Rydberg blockade on a king's graph with vacancies (30 atoms), at detuning Δ = 3

30 atoms sit on a square grid of spacing 1 (dots are empty):
  1  2  3  .  4  5
  6  .  7  8  9  .
 10 11 12 13 14 15
 16 17 18 19  . 20
 21 22 23  . 24  .
 25 26 27 28 29 30
A radius of 1.6 blockades 73 pairs. No such pair may be doubly excited. In units of half the Rabi frequency, H = −Σ σˣᵢ − Δk on the allowed configurations, where k counts excited atoms and Δ = 3. Bound the lowest energy E₀.

Bounds, including those on Hψ/ψ, ⟨k⟩ and the cliques' levels, are rounded outwards (lower ones down, upper ones up). Widths come from the printed bounds.

Keeping the blockade only inside the cliques {1,2,6}, {3,7,8}, {4,5,9}, {10,11,16,17}, {12,13,18,19}, {14,15,20}, {21,22,25,26}, {23,27,28}, {24,29,30} enlarges the space, which can only lower the energy. Each clique is then a superatom whose drive grows as √size, with lowest level −(3 + √(9 + 4×4))/2 = −4 and −(3 + √(9 + 4×3))/2 > −3.792, so E₀ ≥ −3×4 − 6×3.792 = −34.752.

Off-diagonal elements are ≤ 0, so E₀ ≥ min Hψ/ψ for any ψ > 0 (Barta). The N(k) configurations with k excitations leave at most F(k) atoms free to be excited. Take ψ = 1ᵏ. Then Hψ/ψ (last column) is lowest for an excited set that leaves the most free:
k | N | such a set | its free atoms | F | −k − 3k − F ≥
0 | 1 | {} | {1…30} | 30 | −30
1 | 30 | {1} | {3,4,5,7…30} | 27 | −31
2 | 362 | {1,3} | {4,5,9…30} | 24 | −32
3 | 2299 | {1,3,4} | {10…30} | 21 | −33
4 | 8439 | {1,3,4,15} | {10,11,12,13,16,17,18,19,21…30} | 18 | −34
5 | 18,510 | {1,3,4,15,30} | {10,11,12,13,16,17,18,19,21,22,23,25,26,27,28} | 15 | −35
6 | 24,219 | {1,3,4,15,28,30} | {10,11,12,13,16,17,18,19,21,22,25,26} | 12 | −36
7 | 18,209 | {1,3,4,10,15,28,30} | {12,13,18,19,21,22,25,26} | 8 | −36
8 | 7117 | {1,3,4,10,12,14,28,30} | {21,22,25,26} | 4 | −36
9 | 1097 | {1,3,4,10,12,14,21,23,24} | {} | 0 | −36
So this ψ gives E₀ ≥ −36.00. From above, ψ = 2ᵏ weights the rows by N×4ᵏ, mostly k = 5 (1.6%), k = 6 (8.5%), k = 7 (25.4%), k = 8 (39.8%) and k = 9 (24.5%). The unrounded weights give ⟨k⟩ ≥ 7.765, so E₀ ≤ −(3 + 2/2)⟨k⟩ ≤ −31.06.

Now let ψ be any function of k. Barta gives E₀ ≥ −35.9 if every ratio r(k) = ψ(k+1)/ψ(k) has F(k)r(k) ≤ 35.9 − 3k − k/r(k−1). Rounding each down:
  r(0) = 35.9/30 → 1.1966
  r(1) = (35.9 − 3 − 1/1.1966)/27 → 1.1875
  r(2) = (35.9 − 6 − 2/1.1875)/24 → 1.1756
  r(3) = (35.9 − 9 − 3/1.1756)/21 → 1.1594
  r(4) = (35.9 − 12 − 4/1.1594)/18 → 1.1361
  r(5) = (35.9 − 15 − 5/1.1361)/15 → 1.0999
  r(6) = (35.9 − 18 − 6/1.0999)/12 → 1.037
  r(7) = (35.9 − 21 − 7/1.037)/8 → 1.0187
  r(8) = (35.9 − 24 − 8/1.0187)/4 → 1.0117
and finally 35.9 − 27 − 9/1.0117 ≈ 0.0041 ≥ 0. This is a tridiagonal eigenproblem with squared off-diagonals (k+1)F(k) = 30, 54, 72, 84, 90, 90, 84, 64, 36. Rayleigh's upper bound replaces F(k) by its mean (k+1)N(k+1)/N(k), giving 30, 2²×362/30 ≈ 48.3, 3²×2299/362 ≈ 57.2, 4²×8439/2299 ≈ 58.7, 5²×18510/8439 ≈ 54.8, 6²×24219/18510 ≈ 47.1, 7²×18209/24219 ≈ 36.8, 8²×7117/18209 ≈ 25.0, 9²×1097/7117 ≈ 12.5.

Barta's and Rayleigh's bounds, each optimized separately, with parameters counted after symmetry and widths relative to the 5.3487 that driving provably gains below −27:
  ψ(k), from the two tridiagonal eigenvalues (9 parameters): [−35.8992, −31.0982], 90%
  a factor per excited atom (30 parameters, 1 s): [−34.7056, −32.1417], 48%
  × a function of k (38 parameters, 3 s): [−34.5449, −32.1448], 45%
  × a factor per free atom (64 parameters, 20 s): [−33.0169, −32.3205], 13%
  eigenvector (all 80,283 configurations, 1 s): [−32.3488, −32.3487]

Eigenvectors also give E₀ ≥ −30.4478 at Δ = 2.75 and −34.2862 at 3.25. By concavity in Δ, the ground state's ⟨k⟩ lies between 4(32.3487 − 30.4478) = 7.6036 and 4(34.2862 − 32.3487) = 7.75.